Using the spin of an open shell in a 2-RDM bound: 7 electrons in 6 orbitals of the radical cation of methanediol

CH₄O₂⁺, the radical cation of methanediol (SMILES OCO, with its heavy atoms numbered from the left). Bond lengths in Å: O1–C 1.33; C–H5 1.14. We keep 7 electrons in 6 localized ROHF/def2-SVP orbitals of the doublet, and freeze the other 18. Filled in the mean field: 1 = σ(O1–C), 2 = sp(O1), 3 = σ(C–H5). Half filled: 4 = p(O1). Empty: 5 = σ*(C–H5), 6 = σ*(O1–C).

H = Σ h_pq E_pq + ½ Σ (pq|rs)(E_pq E_rs − δ_qr E_ps), where E_pq = a_p†a_q + b_p†b_q, and a and b annihilate up and down electrons. Our bounds are for this finite model, defined by these rounded integrals, with h_pq = h_qp, (pq|rs) = (qp|rs) = (rs|pq) and all others zero. Repulsion integrals under 12 were replaced by their mean field. All energies are in millihartree.
h11 = −5021, h22 = −4497, h33 = −3493, h44 = −3982, h55 = −2455, h66 = −3384, h12 = −233, h13 = −128, h15 = −39, h16 = −423, h23 = −28, h25 = 17, h26 = −101, h34 = −386, h35 = −281, h36 = 167, h45 = 183, h56 = 115
(11|11) = 903, (11|22) = 631, (11|33) = 441, (11|44) = 615, (11|55) = 401, (11|66) = 715, (22|22) = 908, (22|33) = 333, (22|44) = 638, (22|55) = 284, (22|66) = 522, (33|33) = 631, (33|44) = 389, (33|55) = 594, (33|66) = 473, (44|44) = 623, (44|55) = 345, (44|66) = 521, (55|55) = 617, (55|66) = 455, (66|66) = 673
(12|12) = 41, (13|13) = 21, (14|14) = 46, (16|16) = 167, (24|24) = 64, (26|26) = 30, (34|34) = 79, (35|35) = 136, (36|36) = 27, (45|45) = 28, (46|46) = 23, (56|56) = 27
(11|16) = 112, (11|26) = 40, (11|34) = 87, (11|35) = 83, (11|36) = −38, (11|45) = −49, (11|56) = −20, (22|12) = 44, (22|16) = 164, (22|25) = −17, (22|34) = 125, (22|35) = 24, (22|36) = −28, (22|45) = −52, (22|56) = −18, (33|13) = 18, (33|15) = 20, (33|16) = −51, (33|26) = 24, (33|34) = −92, (33|35) = 27, (33|36) = −13, (33|45) = 16, (33|56) = −19, (44|12) = 17, (44|16) = 123, (44|34) = 95, (44|35) = 26, (44|36) = −20, (44|45) = −42, (44|56) = −12, (55|15) = 17, (55|16) = −74, (55|26) = 26, (55|34) = −100, (55|45) = 29, (66|26) = 37, (66|34) = 33, (66|35) = 109, (66|36) = −22, (66|45) = −45
(12|16) = 20, (12|26) = 23, (13|14) = 22, (13|24) = 14, (13|46) = 15, (13|56) = −16, (14|24) = 28, (14|46) = 29, (15|36) = −12, (15|56) = −14, (16|26) = −12, (16|34) = 66, (16|35) = −40, (23|24) = 21, (24|46) = 15, (26|35) = 12, (34|35) = 14, (34|45) = −27, (35|45) = −50, (36|56) = 21

How cheaply can we narrow the window on the energy E of the lowest doublet, and how much comes from its spin alone? The variational 2-RDM (two-electron reduced density matrix) lower bound, or bootstrap, is a semidefinite program. Its unknowns are the one- and two-body moments (expectation values), and it minimizes ⟨H⟩ under conditions that the true state meets. The moments that it finds, the minimizer, need not be those of any state. They can be taken real, and averaged over spin rotations. For an open shell, averaging over rotations makes the program smaller but the bound weaker. We start with the sum rules ⟨N⟩ = 7, ⟨E_pq N⟩ = 7⟨E_pq⟩ and ⟨S²⟩ = ¾, and with ⟨O†O⟩ ≥ 0 for every O that removes two electrons (the P condition), adds two (Q) or moves one (G). Our plan from the start is to take the state with Sz = S in place of the average over rotations. In the first step we compare that with some cheap conditions, and then we set a target for the gap. At each later step we try further conditions, going on to larger ones, up to a limit, if none gains much. We shortlist them by their results, and from that list keep the cheapest that meets the target, or else the cheapest that gains at least three quarters as much as the best.

For orbital 1, say, α1 = a1†a1, β1 = b1†b1, α1′ = 1 − α1, n1 = E11, m1 = 2 − n1, S1 is its spin, and s1 and d1 project on single and double occupation. A configuration lists the number of electrons in each orbital. The upper bound comes from a truncated configuration-interaction (CI) trial state, here CISD (up to two electrons moved from 222100), at −19006.65. Its main configurations, with their weights rounded down, are 222100 97.7%, 220120 0.63%, 022102 0.40%, 121201 0.35%, 221110 0.25%, 221200 0.17%. We build several such states with the help of full CI, which is affordable here, and pick one with a small error. Full CI also guides the search, by showing how much is left to gain. Numbers are computed in floating point unless they are called proved. Proved bounds are rounded outwards. Unproved energies and gains can be off by 1 in their last digit, as we round them so that they add up. Working uses the printed numbers, an expectation value given without working uses the unrounded moments, and a 0 may be a small number rounded.

Step 1. P, Q and G give −19014.04, which leaves a gap of 7.39. We show a few of the moments, rounded, in units of 10⁻⁵. We mostly pick ones that differ a lot from the trial state's, or that a test below depends on.
moment | meaning | trial state | minimizer
d6 | σ*(O1–C) doubly occupied | 461 | 738
n5n6 | electrons in σ*(C–H5) times electrons in σ*(O1–C) | 103 | 1083
S1·S5 | spin correlation of σ(O1–C) and σ*(C–H5) | 21 | 49
S1·S6 | spin correlation of σ(O1–C) and σ*(O1–C) | −300 | −398
S4·S5 | spin correlation of p(O1) and σ*(C–H5) | −116 | 134
E61 | an electron from σ(O1–C) to σ*(O1–C) | −2180 | −2498
E53² | a pair from σ(C–H5) to σ*(C–H5) | −15714 | −17865
Against the trial state, the minimizer changes the terms of H that move no electrons by +9.6. Among the others, it saves most on moving a pair from σ(C–H5) to σ*(C–H5) (−2.9), then an electron from σ(O1–C) to σ*(O1–C) (−2.6), then a pair from σ(O1–C) to σ*(O1–C) (−2.6).

In this step we search separately for inequalities that involve the total spin, and reserve up to two numbered tests for them, even if other kinds of test promise more. To find the other numbered tests, we scan thousands of simple inequalities and equations at the minimizer, and pick a few that it breaks, favouring short ones with a large estimated gain.

(1) While σ*(C–H5) holds one electron, the other orbitals have spin 0 or 1, to make ½ in all. Then S5·S = ½(S² + S5² − (S − S5)²) is ¾ or −¼. So S5·S ≤ ¾ s5.
⟨S5·S⟩ = ⟨¾ s5 + S1·S5 + S2·S5 + S3·S5 + S4·S5 + S5·S6⟩ = ¾(273) + 49 + 26 + (−30) + 134 + (−64) ≈ 320
⟨¾ s5 − S5·S⟩ = ¾(273) − 320 ≈ −115, which is impossible. The trial state gives 129. Mixing in 115/244 ≈ 47% of the trial state would repair it, so alone it can close at most that much of the gap.

(2) X = α1′ + β6 − α6 takes integer values, so X(X − 1) ≥ 0.
⟨½X(X − 1)⟩ = ⟨α6 − α1′α6 + α1′β6 − α6β6⟩ = 970 − 898 + 633 − 738 = −33, which is impossible. The trial state gives 98.

(3) W = 5 S1·S6 − 3 S3·S6 vanishes unless σ*(O1–C) has an unpaired electron. If only orbital 1 has one too, W ≥ −15/4, and if only 3 has, W ≥ −¾. If both have, W is ½ in the quartet and −4 or 3 in the doublets. So W ≥ −4 s6.
⟨4 s6 + 5 S1·S6 − 3 S3·S6⟩ = 4(463) + 5(−398) − 3(107) = −459, which is impossible. The trial state gives 813. So alone it can close at most 459/1272 ≈ 36% of the gap.

Erdahl's T2 condition is ⟨O†O + OO†⟩ ≥ 0 for any sum O of products of a creator followed by two annihilators. The three-body terms cancel. T2′ extends T2 by letting each of its two squares add its own single annihilators, on any of the same orbitals, to O. Braces limit O to some orbitals. Doublet or quartet limits O to that spin. We can ask that a few orbitals have a positive reduced density matrix, with only the electron numbers and spins that the other orbitals can complete. Its higher moments are new unknowns, shared with any other condition on those orbitals.
A condition's cost is its number of Lagrange multipliers: one for an equation or inequality, and r(r + 1)/2 for each spin block with r rows, which makes 2034 for P, Q and G. Its least eigenvalue is that of its matrix at the current minimizer, in the moments' units, with a row for each distinct product of operators. Its gain is the rise in the bound when we add it and solve again. A density matrix has a row for each allowed state. Higher moments are chosen to make the least eigenvalue as large as possible, even where kept conditions share them.
Instead of averaging over rotations, we can take the member |ψ⟩ of the multiplet with Sz = S. Its up and down moments are then separate unknowns, the sum rules say that N↑ − 4, N↓ − 3 and S₊ = Σ a_p†b_p annihilate it, and each block has one change in Sz instead of one spin.
To search for good orbitals for a type of condition, we estimate the gains of many choices, solve with up to three of the most promising, and list the best. Other candidates may just take the orbitals of a numbered test. In all we solve with 16 conditions, and list 11.
condition | cost | least eigenvalue | gain
(3) alone | 1 | – | 0.06
(1) alone | 1 | – | 0.03
(1) for every choice of orbitals | 6 | – | 0.03
density matrix of {1,6} | 15 | −8.5 | 0.04
(2) for every choice of orbitals | 30 | – | 0.03
density matrix of {1,3,6} | 104 | −13 | 0.37
T2 on {3,4,5} | 423 | −570 | 1.38
T2′ on {3,4,5} | 606 | −574 | 1.54
density matrix of {3,4,5,6} | 846 | −14 | 3.32
quartet T2 on {1,3,4,5,6} | 1275 | −305 | 2.40
P, Q and G for Sz = S | 5772 | – | 4.67
Taking Sz = S gains most in this table, but we put a low cap on the others' cost. Adding all of T1 instead, as defined below, would gain 5.03 at a cost of 2695. As planned, we take Sz = S from now on, and the gap falls to 2.72. We set a target of 1.

Step 2. The unit is now 10⁻⁴.
moment | meaning | trial state | minimizer
d6 | σ*(O1–C) doubly occupied | 46 | 59
m2 | holes in sp(O1) | 11 | 42
α2 − β2 | spin density of sp(O1) | 0 | 25
α4 − β4 | spin density of p(O1) | 9880 | 9854
E61² | a pair from σ(O1–C) to σ*(O1–C) | −1252 | −1353

T1 is like T2, but for products of three annihilators. The negative eigenvalues of the whole T1 matrix, over spin orbitals, add up to −407 in those units, with most weight on products of the orbitals 356 (15%), 136 (8%), 345 (6%) and 146 (6%). Those of T2 add up to −2122, led by 1†35 (4%), 6†16 (3%), 3†36 (3%) and 5†16 (3%).

(4) This tests the amplitude for moving two electrons from σ(O1–C) and σ*(C–H5) to σ(C–H5) and σ*(O1–C) with the T2 operators u = a6†b1b6, v = a5†b1b5 and w = a5†b3b6, writing (u,v) for ⟨u†v + vu†⟩.
(u,u) = ⟨β1α6′β6 + β1′α6β6′⟩ = ⟨β6 + β1′α6 − β1′β6 − α6β6⟩ = 85 + 58 − 81 − 59 = 3
(v,v) = ⟨β1α5′β5 + β1′α5β5′⟩ = ⟨β5 + β1′α5 − β1′β5 − α5β5⟩ = 92 + 16 − 6 − 84 = 18
(w,w) = ⟨β3α5′β6 + β3′α5β6′⟩ = ⟨β6 + β3′α5 − β3′β6 − α5β6⟩ = 85 + 109 − 36 − 21 = 137
(u,v) = ⟨−a5†b6†b5a6⟩ = −2
(u,w) = ⟨−a6†b3†b1a5⟩ = −36
(v,w) = ⟨b3†b6†b5b1⟩ = 40
For O = 3u − v + w, (O,O) = 9(3) + 18 + 137 − 6(−2) + 6(−36) − 2(40) = −102, which is impossible. The trial state gives 57.

(5) In a doublet, the spins of σ(C–H5) and p(O1) are correlated equally along every axis, since 3 S3z S4z − S3·S4 has spin 2, which can't couple ½ to ½.
⟨3 S3z S4z − S3·S4⟩ = ⟨−½ α3′α4 + ½ β3′α4 + ½ α3′β4 + a3†b4†b3a4 − ½ β3′β4⟩ = −½(85) + ½(123) + ½(14) + 11 − ½(86) = −6, which is impossible.

Three sets in braces give the orbitals for each of O's three factors. Spin-resolved P, Q and G count only the part of O|ψ⟩ whose spin equals its Sz = M ≥ 0. With O′ = [S₊, O] and O″ = [S₊, O′], its squared norm is ⟨O†O⟩ − ⟨O′†O′⟩/(2M + 2) + ⟨O″†O″⟩/(2(2M + 2)(2M + 3)). The quadrupole sum rules say that all two-body operators of spin 2 have zero expectation in a doublet.
We solve with 15 conditions, and list 11.
condition | cost | least eigenvalue | gain
(4) with any coefficients | 6 | −9.4 | 0.11
T2 on {3,4} | 116 | −1.8 | 0.00
quadrupole sum rules | 120 | – | 0.22
density matrix of {1,3,6} | 218 | – | 0.24
T1 on {1,3,5,6} | 620 | −9.0 | 0.44
T2 on {5,6}†{1,3}{5,6} | 672 | −9.5 | 0.12
spin-resolved Q | 786 | −5.4 | 0.04
spin-resolved P | 786 | −6.6 | 0.07
density matrices of {1,3,6}, {1,4,6}, {3,4,5} and {3,5,6} | 872 | – | 0.86
T2 on {1,5,6}†{3,5}{3,4,5} | 1212 | −17 | 0.61
spin-resolved G | 3294 | −12 | 0.40
We keep the density matrices of {1,3,6}, {1,4,6}, {3,4,5} and {3,5,6}, and the gap falls to 1.86.

Step 3.
moment | meaning | trial state | minimizer
m2 | holes in sp(O1) | 11 | 25
n5n6 | electrons in σ*(C–H5) times electrons in σ*(O1–C) | 10 | 43
α2 − β2 | spin density of sp(O1) | 0 | 9
α4 − β4 | spin density of p(O1) | 9880 | 9857
E61² | a pair from σ(O1–C) to σ*(O1–C) | −1252 | −1316

The negative eigenvalues of T1 add up to −207, led by 356 (11%), 136 (10%), 135 (8%) and 146 (7%). Those of T2 add up to −995, led by 6†16 (3%), 1†35 (3%), 5†16 (3%) and 6†35 (3%).

(6) In a doublet, the spins of σ(C–H5) and σ*(O1–C) are correlated equally along every axis, since 3 S3z S6z − S3·S6 has spin 2, which can't couple ½ to ½.
⟨3 S3z S6z − S3·S6⟩ = ⟨−½ α3′α6 + ½ β3′α6 + ½ α3′β6 + a3†b6†b3a6 − ½ β3′β6⟩ = −½(12) + ½(34) + ½(12) + (−4) − ½(32) = −3, which is impossible.

We solve with 18 conditions, and list 12.
condition | cost | least eigenvalue | gain
T2 on {1,2} | 116 | 4.4 | 0.00
quadrupole sum rules | 120 | – | 0.19
density matrix of {1,2,6} | 218 | – | 0.04
T1 on {1,2,3,6} | 620 | −4.3 | 0.16
spin-resolved P | 786 | −3.3 | 0.02
spin-resolved Q | 786 | −4.5 | 0.04
density matrices of {1,2,3}, {1,2,4}, {1,2,6} and {1,5,6} | 872 | – | 0.08
T2 on {3,4,5}†{1,6}{1,2,6} | 1212 | −6.5 | 0.11
T2 on {1,5,6} | 1422 | −1.1 | 0.00
T1 on {1,3,4,5,6} | 2660 | −12 | 0.56
T2′ on {5,6}†{1,3}{1,4,5,6} | 3180 | −5.0 | 0.09
spin-resolved G | 3294 | −7.4 | 0.27
We keep T1 on {1,3,4,5,6}, and the gap falls to 1.30.

Step 4. The unit is now 10⁻⁵.
moment | meaning | trial state | minimizer
d6 | σ*(O1–C) doubly occupied | 461 | 513
m2 | holes in sp(O1) | 107 | 217
α3 − β3 | spin density of σ(C–H5) | 805 | 892
α4 − β4 | spin density of p(O1) | 98804 | 98565
E61² | a pair from σ(O1–C) to σ*(O1–C) | −12524 | −12989
Against the trial state, the minimizer changes the terms of H that move no electrons by +3.60. Among the others, it saves most on moving a pair from σ(O1–C) to σ*(O1–C) (−0.78), then two electrons from σ(O1–C) and σ(C–H5) to p(O1) and σ*(O1–C) (−0.58), then an electron from σ(O1–C) to σ*(O1–C) (−0.51).

The negative eigenvalues of T1 add up to −884, led by 136 (11%), 126 (9%), 146 (8%) and 345 (8%). Those of T2 add up to −4624, led by 6†16 (4%), 2†16 (3%), 5†16 (3%) and 1†16 (3%).

(7) This tests the amplitude for moving two electrons from σ(O1–C) and σ*(C–H5) to σ(C–H5) and σ*(O1–C) with the T2 operators u = a6†b1b6, v = a1†b1b2, w = a4†b1b3 and x = a5†b3b6.
(u,u) = ⟨β1α6′β6 + β1′α6β6′⟩ = ⟨β6 + β1′α6 − β1′β6 − α6β6⟩ = 66
(v,v) = ⟨α1′β1β2 + α1β1′β2′⟩ = ⟨α1′ − α1′β1′ − α1′β2′ + β1′β2′⟩ = 242
(w,w) = ⟨β1β3α4′ + β1′β3′α4⟩ = ⟨1 − β1′ − β3′ − α4 + β1′β3′ + β1′α4 + β3′α4⟩ = 275
(x,x) = ⟨β3α5′β6 + β3′α5β6′⟩ = ⟨β6 + β3′α5 − β3′β6 − α5β6⟩ = 1454
(u,v) = ⟨−a6†b2†b6a1⟩ = 69
(u,w) = ⟨−a4†b6†b3a6⟩ = 91
(u,x) = ⟨−a6†b3†b1a5⟩ = −270
(v,w) = ⟨−a4†b2†b3a1⟩ = −51
(v,x) = 0
(w,x) = ⟨a4†b6†b1a5⟩ = −207
For O = 7u − 2v − 2w + x, (O,O) = 49(66) + 4(242) + 4(275) + 1454 − 28(69) − 28(91) + 14(−270) + 8(−51) − 4(0) − 4(−207) = −1084, which is impossible. The trial state gives 843. So alone it can close at most 1084/1927 ≈ 56% of the gap.

(8) In a doublet, the spins of p(O1) and σ*(O1–C) are correlated equally along every axis, since S4·S6 − 3 S4z S6z has spin 2, which can't couple ½ to ½.
⟨S4·S6 − 3 S4z S6z⟩ = ⟨−½ α4α6 + ½ β4α6 + ½ α4β6 − a4†b6†b4a6 − ½ β4β6⟩ = −½(745) + ½(320) + ½(784) − 59 − ½(277) = −18, which is impossible.

We solve with 16 conditions, and list 12. From a long list like this one we also drop some at random, but never the best of all.
condition | cost | least eigenvalue | gain
(7) alone | 1 | – | 0.02
(7) with any coefficients | 10 | −19 | 0.02
quadrupole sum rules | 120 | – | 0.11
spin-resolved Q | 786 | −22 | 0.02
spin-resolved P | 786 | −3.4 | 0.00
density matrices of {1,2,3}, {1,2,4}, {1,2,5} and {1,2,6} | 872 | – | 0.09
T1 on {1,2,3,5,6} | 2660 | −43 | 0.18
T2′ on {1,2,4,6}†{1,6}{1,2,6} | 2912 | −16 | 0.02
spin-resolved G | 3294 | −43 | 0.16
T2′ on {1,2,4,6}†{1,6}{1,2,4,6} | 6272 | −36 | 0.09
all of T1 | 8610 | −63 | 0.46
T2′ on {1,2,3,4,6}†{1,2,4,6}{1,2,4,6} | 15450 | −74 | 0.24
We keep all of T1, and the gap falls to 0.84.

That meets the target. All three spin-resolved conditions and the quadrupole sum rules, in place of our additions, would leave 2.09. Leaving out each addition in turn would lose 0.01, 0.00 and 0.46. So T1 on {1,3,4,5,6}, the costliest that the target can spare, could now be dropped, which would save 2660 and leave a gap of 0.84. For comparison, P, Q and G for Sz = S would leave 0.85 with all of T1 at a cost of 8610, or 0.42 with all of T2′ at a cost of 109632.

For the conditions that we kept, the Lagrange multipliers write H as a constant plus terms with nonnegative expectation values (a sum-of-squares certificate, too long to print). Rounding them and the trial state, checking in exact arithmetic and rounding the result outwards proves −19007.49 ≤ E ≤ −19006.64.
Evaluating the certificate in the trial state shows where the remaining gap is, rounded so as to add up: 0.03 in P, 0.07 in Q, 0.48 in G, 0.01 in the density matrices of {1,3,6}, {1,4,6}, {3,4,5} and {3,5,6} and 0.25 in all of T1. The other condition has under 0.01. Full CI gives −19007.05, so 0.40 of the gap is the trial state's own error.